Casimir inequalities for the spin-½ Heisenberg orthogonal-dimer chain

Each cell n ∈ ℤ has spins aₙ, bₙ, cₙ and dₙ of length ½ (ħ = 1), and

H = Σₙ [aₙ·bₙ + aₙ·cₙ + bₙ·dₙ + cₙ·dₙ + bₙ·cₙ + dₙ·aₙ₊₁].

Bound the ground-state energy per cell, e, in exact rationals by adding angular momenta.

Bounds and percentage ranges are rounded outwards (lower ends down, upper ends up). The gap and percentages come from the printed bounds.

Averaged over n, let x = ⟨aₙ·bₙ + aₙ·cₙ + bₙ·dₙ + cₙ·dₙ⟩/4, y = ⟨bₙ·cₙ⟩ and z = ⟨dₙ·aₙ₊₁⟩, so that e = 4x + y + z. A block here is two groups of spins, with one coupling inside each and one between them. The pairs in a group of total length A add up to [A(A + 1) − Σs(s + 1)]/2, and groups of lengths A ≥ B have a scalar product in [−B(A + 1), AB]. A block's lowest level, averaged over its images under the lattice's symmetries, is a linear inequality on the means, and a linear program combines these.

Single bonds give x ≥ −3/4, y ≥ −3/4 and z ≥ −3/4, so e ≥ −3 − 3/4 − 3/4 = −9/2 = −4.5.

Blocks of three spins:
- a₁·(b₁ + c₁) ≥ −½×(1 + 1), so x ≥ −1/2 (the last optimum had −3/4).
- (a₁ + b₁ + c₁)² ≥ 3/4 (spin ½ or more) puts its three pairs' sum at or above (3/4 − 3×3/4)/2, so 2x + y ≥ −3/4 (was −9/4).
- d₁·(c₁ + a₂) ≥ −½×(1 + 1), so x + z ≥ −1 (was −3/2).
Then e = x + (2x + y) + (x + z) ≥ −1/2 − 3/4 − 1 = −9/4 = −2.25. An optimal point is x = −1/2, y = 1/4, z = −1/2.

Blocks of four spins:
- d₁·(b₁ + c₁ + a₂) ≥ −½×(3/2 + 1), so 2x + z ≥ −5/4 (was −3/2).
Then e = (2x + y) + (2x + z) ≥ −3/4 − 5/4 = −2. An optimal point is x = −1/4, y = −1/4, z = −3/4. Such blocks of five or six gain nothing in x, y and z alone.

All two-group blocks of up to six among seven consecutive spins (ordered a₁, b₁, c₁, d₁, a₂, …), with 11 unknowns, stay at −2.

From above, take products of blocks in which two groups at full length are coupled to their least total spin. The projection theorem gives the moments, and a bond between blocks has their product. Periods of 1 and 2 cells were searched.
- Single spins, repeated every two cells: point a₁, d₁, b₂, c₂ up and b₁, c₁, a₂, d₂ down. Then x = −1/4, y = 1/4 and z = −1/4, so e ≤ −1.
- Pairs, repeated every cell: couple a₁ with b₁ to a singlet, so that ⟨a₁·b₁⟩ = −3/4; likewise c₁ with d₁. Then x = (−2×3/4 + 2×0)/4 = −3/8, y = 0 and z = 0, so e ≤ −3/2 = −1.5.
- Up to five spins, repeated every cell: couple a₁ + d₁ (spin 1) with b₁ + c₁ (spin 1) to a singlet, so that, for example, ⟨a₁·b₁⟩ = −1/2. Then x = −1/2, y = 1/4 and z = 0, so e ≤ −7/4 = −1.75.

Numerically, weighted clusters of 13 spins certify e ≥ −1.8405 (0.7 s for the best cluster tried), and a matrix-product state of bond dimension 32 certifies e ≤ −1.8389 (0.8 s). The gap between the rational bounds −2 and −7/4 is 0.250, about 14% of |e| ≈ 1.8389. By the numerical bounds, the rational lower bound's own error is 63 to 65% of that gap.

The matrix-product state has x = −0.4746, y = 0.2500 and z = −0.1907 (uncertified). Its excess over −2 is the sum of each inequality's slack times its multiplier:

inequality | slack | multiplier | product
2x + y ≥ −3/4 | 0.0508 | 1 | 0.0508
2x + z ≥ −5/4 | 0.1101 | 1 | 0.1101

These products, from the rounded means, add up to 0.1609.

With coupling J on the z bonds, e = 4x + y + Jz. The inequalities above give:

J | optimal x, y, z | e ≥
0 to 1 | −1/2, 1/4, −1/4 | −7/4 − (1/4)J
1 to 4 | −1/4, −1/4, −3/4 | −5/4 − (3/4)J